Saturation field of competing exchange on a modulated body-centred cubic lattice, J = (1, 0.5, −1)

Spins 1/2 sit on an infinite body-centred cubic lattice with a periodic pattern of couplings. Its 3D cell has six sites (A1 to A4, B1, B2), and B1(1,1,0) is B1 shifted by (1,1,0) cells. Each cell's 24 bonds form three symmetry classes:
class 1, J₁ = 1: A1–B1, A1–B1(1,1,0), A2–B2, A2–B2(1,−1,0), A3–B1, A3–B1(−1,−1,0), A4–B2(−1,0,0), A4–B2(0,−1,0) (making one-dimensional strands)
class 2, J₂ = 0.5: A1–A2, A1–A2(1,0,0), A1–A2(0,1,0), A1–A2(1,1,0), A3–A4(0,0,1), A3–A4(1,0,1), A3–A4(0,−1,1), A3–A4(1,−1,1) (making sheets)
class 3, J₃ = −1: A1–B1(1,0,0), A1–B1(0,1,0), A2–B2(1,0,0), A2–B2(0,−1,0), A3–B1(−1,0,0), A3–B1(0,−1,0), A4–B2, A4–B2(−1,−1,0) (making one-dimensional strands)
H = Σ J Sᵢ·Sⱼ − h Σ Sᶻᵢ counts each bond once, with ħ = 1. Bound h*, the least h at which the fully polarized state is a ground state.

Bounds are rounded outwards (lower ones down, upper ones up). Gaps come from the printed bounds.

Let p₁, p₂, p₃ average the singlet projector Π = 1/4 − S·S by class, and n average ν = 1/2 − Sᶻ. A cell's energy exceeds the polarized state's by −8p₁ − 4p₂ + 8p₃ + 6hn. Since 0 ≤ Πᵢⱼ ≤ νᵢ + νⱼ, and the antiferromagnetic couplings sum to 4 at A1 and 4 at B1, h* ≤ 4.

Give a magnon, or one flipped spin, the amplitudes u = −5, 0, −5, 0, 6, 0 on A1, A2, A3, A4, B1, B2, changing sign with each step along the first or second axis. A bond's Π is then (Δu)²/2, and by class Σ(Δu)² is 4 × 11² = 484, 8 × 5² = 200 and 4 × 1² = 4. So h* ≥ (484 + 0.5 × 200 − 4)/(2 × 86) = 145/43 > 3.372.

A search for compact bound states of two, three or four magnons found none that beats one magnon.

Spread the coefficients of −8p₁ − 4p₂ + 8p₃ + 6hn over a cluster to make an operator W, perhaps with added terms whose weights cancel over equivalent places. If W ≥ 0, then summing its symmetry copies shows that no state lies below the polarized one, so h* ≤ h. Here is one of 24 clusters tried with tuned weights, the best trade-off of bound and simplicity in its size range:
I, a square with two of its 20 neighbours: A1, B1, A1(−1,0,0), B1(0,1,0), A2, A2(0,1,0)
The table has the best h at which a search by Newton's method certified each, to 0.001, with the number of free weights in brackets.
cluster | sites | equal weights | tuned weights | added pair terms | added three-site terms | gap relative to 3.372 | seconds
I | 6 | 4.532 | 3.436 (2) | 3.373 (6) | 3.373 (10) | 0.030% | 0.8

At h = 3.44, number the sites of I from 1 to 6 and share out these weights evenly:
Π, class 1, total −8: −8 over 1–2, 3–4
Π, class 2, total −4: −2 over 1–5, 3–6; −2 over 1–6, 3–5
Π, class 3, total 8: 8 over 1–4, 2–3
ν, A sites, total 13.76: 11.32 over 1, 3; 2.44 over 5, 6
ν, B sites, total 6.88: 6.88 over 2, 4
With 1 to 6 flipped spins, W's lowest levels are 0.0037, 0.25, 1.1, 3.0, 11, 21. Interval Cholesky factorization proves W ≥ 0.0037 outside the polarized state, where it vanishes, so h* ≤ 3.44. The table's 3.436 comes from a separate certificate at that h, with the weights tuned to seven decimals.

The best upper bound is the table's entry for I with added pair terms, whose certificate isn't printed. So 3.372 ≤ h* ≤ 3.373. The two sides are only 0.001 apart.